Sums of squares for a spin-½ chain with XXZ, ZXX, ZZ and Z terms

Each site n ∈ ℤ has a spin ½, with Pauli matrices Xₙ, Yₙ, Zₙ, and

H = Σₙ [XₙXₙ₊₁Zₙ₊₂ + ZₙXₙ₊₁Xₙ₊₂ − 0.5 ZₙZₙ₊₁ − Zₙ].

Bound the ground-state energy per site, e, by writing H as a constant plus squares.

Bounds are rounded outwards (lower ones down, upper ones up), but values after ≈ are rounded to the nearest. Gaps come from the printed numbers.

Term by term, e ≥ −3.5. Anticommuting terms do better, with a term shared among its translates where that helps: (0.5X₁X₂Z₃ + 0.5X₂X₃Z₄ − Z₂)² = 1.5 and (0.5Z₁X₂X₃ + 0.5Z₃X₄X₅ − 0.5Z₃Z₄)² = 0.75, so e ≥ −√1.5 − √0.75 ≥ −2.091.

A square A†A has a nonnegative mean, and a Pauli string's lies in [−1, 1]. Write ≃ for equality once summed over translates.
A = 11 − 8Z₂ + 5X₁X₂Z₃ + 5X₂X₃Z₄ has A†A = 235 − 176Z₂ + 110X₁X₂Z₃ + 110X₂X₃Z₄ ≃ 235 − 176Z₁ + 220X₁X₂Z₃.
B = 6 − 4Z₃Z₄ + 3Z₁X₂X₃ + Z₂X₃X₄ + 3Z₃X₄X₅ has B†B = 71 − 48Z₃Z₄ + 36Z₁X₂X₃ + 12Z₂X₃X₄ + 8Z₂Y₃Y₄ + 36Z₃X₄X₅ ≃ 71 − 48Z₁Z₂ + 84Z₁X₂X₃ + 8Z₁Y₂Y₃.
C = 1 − 2Z₃ + iX₁Y₂ + 2Z₂Z₃ + Z₁X₂X₃ has C†C = 11 − 8Z₂ − 4Z₃ + 4Z₂Z₃ + 4X₁X₂Z₃ + 2Z₁X₂X₃ − 4Z₁Y₂Y₃ ≃ 11 − 12Z₁ + 4Z₁Z₂ + 4X₁X₂Z₃ + 2Z₁X₂X₃ − 4Z₁Y₂Y₃.
The summand of H is then ≃ (1/242) A†A + (1/88) B†B + (1/44) C†C − 1963/968 − (1/22) Z₁Z₂, so e ≥ −1963/968 − 1/22 = −2007/968 ≈ −2.0733.

Matrix-product states of bond dimension χ give e ≤ −1.952 (χ = 2), −1.9817 (χ = 4) and −1.98215 (χ = 8 to 32). From its unrounded means, the best has ⟨A†A⟩ = 8.0, ⟨B†B⟩ = 2.975 and ⟨C†C⟩ = 0.695. With their weights these contribute 0.0331 + 0.0338 + 0.0158 = 0.0827 to its excess of about 0.0912 over −2007/968, and the leftover strings the rest. The best product state found has −1.69609, which puts the correlation energy at about 0.28606. Gaps to −1.98215 below are fractions of that.

A semidefinite program finds the best squares built from all strings, of limited length, in a window of sites, with leftover terms of H bounded by their size:

most factors | most sites spanned | window | strings | e ≥ | gap | time
1 | 1 | 4 | 13 | −3.5 | 531% | 0.01 s
1 | 1 | 12 | 37 | −3.5 | 531% | 0.01 s
2 | 2 | 4 | 40 | −2.088 | 37% | 0.02 s
2 | 2 | 10 | 112 | −2.027 | 16% | 0.09 s
2 | 3 | 6 | 100 | −2.003 | 7.3% | 0.08 s
3 | 3 | 4 | 112 | −2.088 | 37% | 0.06 s
3 | 3 | 6 | 208 | −1.9843 | 0.75% | 0.5 s
2 | 3 | 10 | 184 | −1.997 | 5.2% | 0.4 s
3 | 3 | 8 | 304 | −1.98294 | 0.28% | 3 s
3 | 4 | 6 | 397 | −1.9835 | 0.47% | 3 s

So −1.98294 ≤ e ≤ −1.98215. The lower bound comes from the row (3, 3, 8), by a separate certificate that is not printed.

uncertified mean | best row's optimum | trial state
XₙXₙ₊₁Zₙ₊₂ | −0.382 | −0.380
ZₙXₙ₊₁Xₙ₊₂ | −0.382 | −0.380
ZₙZₙ₊₁ | 0.812 | 0.814
Zₙ | 0.812 | 0.814
ZₙYₙ₊₁Yₙ₊₂ | 0.378 | 0.378